The hyperfine ground state of a colour centre with 18 nuclei

A spin 3/2, S₁, has H = Σ A S₁·I (model values, MHz) with 1 × ¹⁵N (I = 1/2, A = 60), 3 × ¹³C (I = 1/2, A = 20), 3 × ¹³C (I = 1/2, A = 15), 3 × ¹³C (I = 1/2, A = 6), 2 × ¹³C (I = 1/2, A = 2) and 6 × ¹³C (I = 1/2, A = −4). Bound the lowest energy E₀.

Bounds are rounded outwards (lower ones down, upper ones up), term by term in the sums for δ. Errors come from the printed bounds.

E₀ is at least the sum of the minima of H's parts, and for spins a ≤ b a dot product lies between −a(b+1) and ab. Nucleus by nucleus, E₀ ≥ −60×(1/2)×(3/2 + 1) − 3×20×(1/2)×(3/2 + 1) − 3×15×(1/2)×(3/2 + 1) − 3×6×(1/2)×(3/2 + 1) − 2×2×(1/2)×(3/2 + 1) − 6×4×(3/2)×(1/2) = −251.75.

Call the groups' total spins S₂ to S₇. A star of bonds has no sign problem, so by Perron–Frobenius the ground state has each at its largest size, K = 1/2 for S₂, 3×1/2 = 3/2 for S₃, 3×1/2 = 3/2 for S₄, 3×1/2 = 3/2 for S₅, 2×1/2 = 1 for S₆ and 6×1/2 = 3 for S₇. Lieb–Mattis gives its total spin, S = |1/2 + 3/2 + 3/2 + 3/2 + 1 − 3 − 3/2| = 3/2. The collinear state gives E₀ ≤ −(3/2)×(60×1/2 + 20×3/2 + 15×3/2 + 6×3/2 + 2×1 + 4×3) = −158.25, and group by group E₀ ≥ −60×(1/2)×(3/2 + 1) − 20×(3/2)×(3/2 + 1) − 15×(3/2)×(3/2 + 1) − 6×(3/2)×(3/2 + 1) − 2×1×(3/2 + 1) − 4×(3/2)×3 = −251.75.

Slice the couplings into nested layers, each with one coupling to a sum of spins S(…):
  40 S₁·S₂ ≥ −40×(1/2)×(3/2 + 1) = −50
  5 S₁·S(2,3) ≥ −5×(3/2)×(2 + 1) = −22.5
  9 S₁·S(2,3,4) ≥ −9×(3/2)×(7/2 + 1) = −60.75
  4 S₁·S(2,3,4,5) ≥ −4×(3/2)×(5 + 1) = −36
  2 S₁·S(2…6) ≥ −2×(3/2)×(6 + 1) = −21
  −4 S₁·S₇ ≥ −4×(3/2)×3 = −18
So E₀ ≥ −208.25.

The negative couplings give at least −18, and the positive ones can be treated better. Split S₁ into 3 spins 1/2, and minimize each alone. For spin 1/2 and A > 0 the ground state has every group up and the central spin down, mixed with single flip-flops. Its energy is −ΣAK/2 − δ, where the secular equation reads δ = Σ A²K/(2ΣAK + 2δ − A). Here 2ΣAK = 187 and A²K = 60²×1/2 = 1800, 20²×3/2 = 600, 15²×3/2 = 337.5, 6²×3/2 = 54, 2²×1 = 4. The right side falls with δ, so upper and lower bounds alternate, starting from half the largest A:
  δ ≤ 30 gives δ ≥ 1800/187 + 600/227 + 337.5/232 + 54/241 + 4/245 ≥ 9.62 + 2.64 + 1.45 + 0.22 + 0.01 = 13.94
  δ ≥ 13.94 gives δ ≤ 1800/154.88 + 600/194.88 + 337.5/199.88 + 54/208.88 + 4/212.88 ≤ 11.63 + 3.08 + 1.69 + 0.26 + 0.02 = 16.68
  δ ≤ 16.68 gives δ ≥ 1800/160.36 + 600/200.36 + 337.5/205.36 + 54/214.36 + 4/218.36 ≥ 11.224 + 2.994 + 1.643 + 0.251 + 0.018 = 16.13
  δ ≥ 16.13 gives δ ≤ 1800/159.26 + 600/199.26 + 337.5/204.26 + 54/213.26 + 4/217.26 ≤ 11.303 + 3.012 + 1.653 + 0.254 + 0.019 = 16.241
So E₀ ≥ −18 − 3×(187/4 + 16.241) = −206.973.

From above, couple spins of sizes a and b to c (a ⊗ b → c), step by step. In a coupled state Sᵢ acts as gᵢS(X) (projection theorem), with g = 1 at first. Joining X to Y adds the energy G times the product S(X)·S(Y), where G = Σ A gᵢgⱼ over the bonds between them:
  Align S(3,4,5) to 9/2: g = 1/3.
  S(3,4,5) with S₇, 9/2 ⊗ 3 → 3/2: product (3.75 − 24.75 − 12)/2 = −16.5, G = 0, energy 0; g scales by (24.75 − 16.5)/3.75 = 11/5 and −6/5.
  S₂ with S(3,4,5,7), 1/2 ⊗ 3/2 → 2: product (6 − 0.75 − 3.75)/2 = 0.75, G = 0, energy 0; g scales by (0.75 + 0.75)/6 = 1/4 and 3/4.
  S₁ with S(2,3,4,5,7), 3/2 ⊗ 2 → 1/2: product (0.75 − 3.75 − 6)/2 = −4.5, G = 60×(1/4) + 20×(11/20) + 15×(11/20) + 6×(11/20) − 4×(−9/10) = 41.15, energy −185.175; g scales by (3.75 − 4.5)/0.75 = −1 and 2.
  S(1…5,7) with S₆, 1/2 ⊗ 1 → 3/2: product (3.75 − 0.75 − 2)/2 = 0.5, G = 2×(−1) = −2, energy −1.
So E₀ ≤ −185.175 − 1 = −186.175, with S = 3/2.

Diagonalizing 1186 states certifies −195.07 ≤ E₀ ≤ −195.06 MHz. Measured from the upper end, and relative to the 36.81 that it gains below the collinear state, the errors are 154% for nuclei, 154% for groups, 36% for layers, 32% for δ and 24% for the coupled state. At total Sᶻ = 3/2, ⟨Sᶻ⟩ ≈ −0.756 for S₁, 0.234 for S₂, 0.906 for S₃, 0.946 for S₄, 1.063 for S₅, 0.848 for S₆ and −1.740 for S₇, which add up to it apart from rounding.